Temple's bound with a proved gap for an 11-site piece of the square lattice in the Hubbard model

The sites, with one orbital each, lie on a square grid:

 1   2   3   4   5
 6   7   8
 9  10  11

The 14 nearest-neighbour bonds are 1–2–3–4–5, 6–7–8, 9–10–11, 1–6, 2–7, 3–8, 6–9, 7–10 and 8–11. The Hamiltonian is H = −Σ tᵢⱼhᵢⱼ + U Σ nᵢ↑nᵢ↓, where hᵢⱼ = Σσ (c†ᵢσ cⱼσ + h.c.) hops along a bond. The hopping tᵢⱼ is 0.3 on the diagonals 1–7, 2–6, 2–8, 3–7, 4–8, 6–10, 7–9, 7–11 and 8–10, and 1 on the other bonds, with U = 4.

With five electrons and total spin 1/2, this finite lattice model has 5,445 multiplets, with energies E₀ ≤ E₁ ≤ …. We bound E₀ from both sides, using only products of the Hamiltonian with vectors.

Bounds are rounded outwards: lower ones (including Temple's ρ) down, and upper ones (the mean energies) up. Differences and percentages come from the printed numbers.

Temple's inequality says that a state with mean energy m and variance σ² gives E₀ ≥ m − σ²/(ρ − m), provided that m < ρ ≤ E₁. It follows from ⟨(H − E₀)(H − ρ)⟩ ≥ 0. A Ritz value for E₁ is an upper bound, so it can't serve as ρ. But the repulsion is positive, so no level Eⱼ falls as U grows, and at U = 0 all are known. The one-electron levels are −3.4728, −1.7799, −1.4142, −0.8704, 0, 0.5223, 0.6000, 1.0913, 1.4142, 1.6648 and 2.2447. Listing their occupations from the lowest up, the free doublets begin:

level | occupations | energy
E₀ | 221 | −11.9196
E₁ | 212 | −11.5539
E₂ | 2201 | −11.3758
E₃–E₄ | 2111 | −11.0101
E₅ | 2021 | −10.6444
E₆ | 22001 | −10.5054
E₇ | 2102 | −10.4663
E₈–E₉ | 21101 | −10.1397
E₁₀ | 2012 | −10.1006
E₁₁ | 220001 | −9.9831
E₁₂ | 2200001 | −9.9054
E₁₃ | 122 | −9.8610
E₁₄ | 20201 | −9.7740
E₁₅–E₁₆ | 211001 | −9.6174

The free E₁ gives ρ = −11.554, but at U = 4 the best trial state has m = −10.482974, which is above it. So start from E₁₅ ≥ −9.618 and raise U in steps, with the start and the steps planned from the numerical low spectrum up to the final U. Eⱼ ≥ x means that at most j levels lie below x, so finding i of them in a window under x leaves at most j − i below the window, there and at all larger U. Residuals verify each value to 10⁻⁴ (0.4 s in all, without the planning).

U | known | eigenvalues found below that | conclusion
0.2 | E₁₅ ≥ −9.618 | −9.6468, −9.7456, −9.7844, −9.8653, −9.9839, −10.0233, −10.04191 | E₈ ≥ −10.043
0.7 | E₈ ≥ −10.043 | −10.0506, −10.1579, −10.2700 | E₅ ≥ −10.271
1.4 | E₅ ≥ −10.271 | −10.2936 | E₄ ≥ −10.294
2 | E₄ ≥ −10.294 | −10.3102 | E₃ ≥ −10.311
2.3 | E₃ ≥ −10.311 | −10.3198 | E₂ ≥ −10.320
2.8 | E₂ ≥ −10.320 | −10.3503 | E₁ ≥ −10.351

So ρ = −10.351 is valid at U = 4, whereas such a chain from E₁₃ or E₁₄ is estimated to end near −10.41 or −10.51. The trial states are Lanczos vectors grown from the free ground doublet, which has Σ⟨nᵢ↑nᵢ↓⟩ = 0.0235 + 0.0460 + 0.1118 + 0.0610 + 0.0055 + 0.0735 + 0.0616 + 0.0643 + 0.0353 + 0.0657 + 0.0182 = 0.5664, and so m ≈ −11.9196 + 4×0.5664. The tridiagonal matrix begins with −9.65, −1.47, 2.12, 0.28, 0.34 on its diagonal and 2.46, 3.42, 6.31, 5.18 beside it. Lehmann's bound is Temple's for the vector of the same Krylov space that makes it highest. Widths are shares of the 0.830 that m gains in all.

Lanczos steps | m ≥ E₀ | σ² | ρ − m | Temple | width | Lehmann | width
0 | −9.653 | 6.08 | −0.698 | no bound | – | no bound | –
1 | −10.338 | 0.839 | −0.013 | no bound | – | no bound | –
2 | −10.412 | 0.255 | 0.061 | −14.6 | 505% | −13.8 | 408%
3 | −10.4474 | 0.128 | 0.0964 | −11.78 | 161% | −11.30 | 103%
4 | −10.465 | 0.0631 | 0.114 | −11.02 | 67% | −10.78 | 38%
6 | −10.4777 | 0.0188 | 0.1267 | −10.63 | 18% | −10.548 | 8.5%
8 | −10.481 | 0.00521 | 0.130 | −10.522 | 4.9% | −10.500 | 2.3%
10 | −10.4823 | 0.00202 | 0.1313 | −10.498 | 1.9% | −10.4886 | 0.76%
12 | −10.48279 | 0.000701 | 0.13179 | −10.4882 | 0.65% | −10.4850 | 0.27%
15 | −10.48294 | 0.000103 | 0.13194 | −10.48373 | 0.095% | −10.48329 | 0.042%
20 | −10.482974 | 0.0000037 | 0.131974 | −10.483003 | 0.0035% | −10.482989 | 0.0018%

Taking E₀ ≈ −10.482974, after six steps the upper bound is off by 0.0053 and Temple's by 0.15. The inequality allows the admixed states to sit at ρ, 0.132 above E₀, while their typical excitation energy σ²/(m − E₀) is 0.0188/0.0053 ≈ 3.5. The numerical E₁ ≈ −10.050 in place of ρ would narrow Temple's last bracket by a factor of 3.28. Temple's last bound is −10.483003, and Lehmann's best gives −10.482989 ≤ E₀ ≤ −10.482974. This doublet is nondegenerate, with the next at least 0.131974 higher.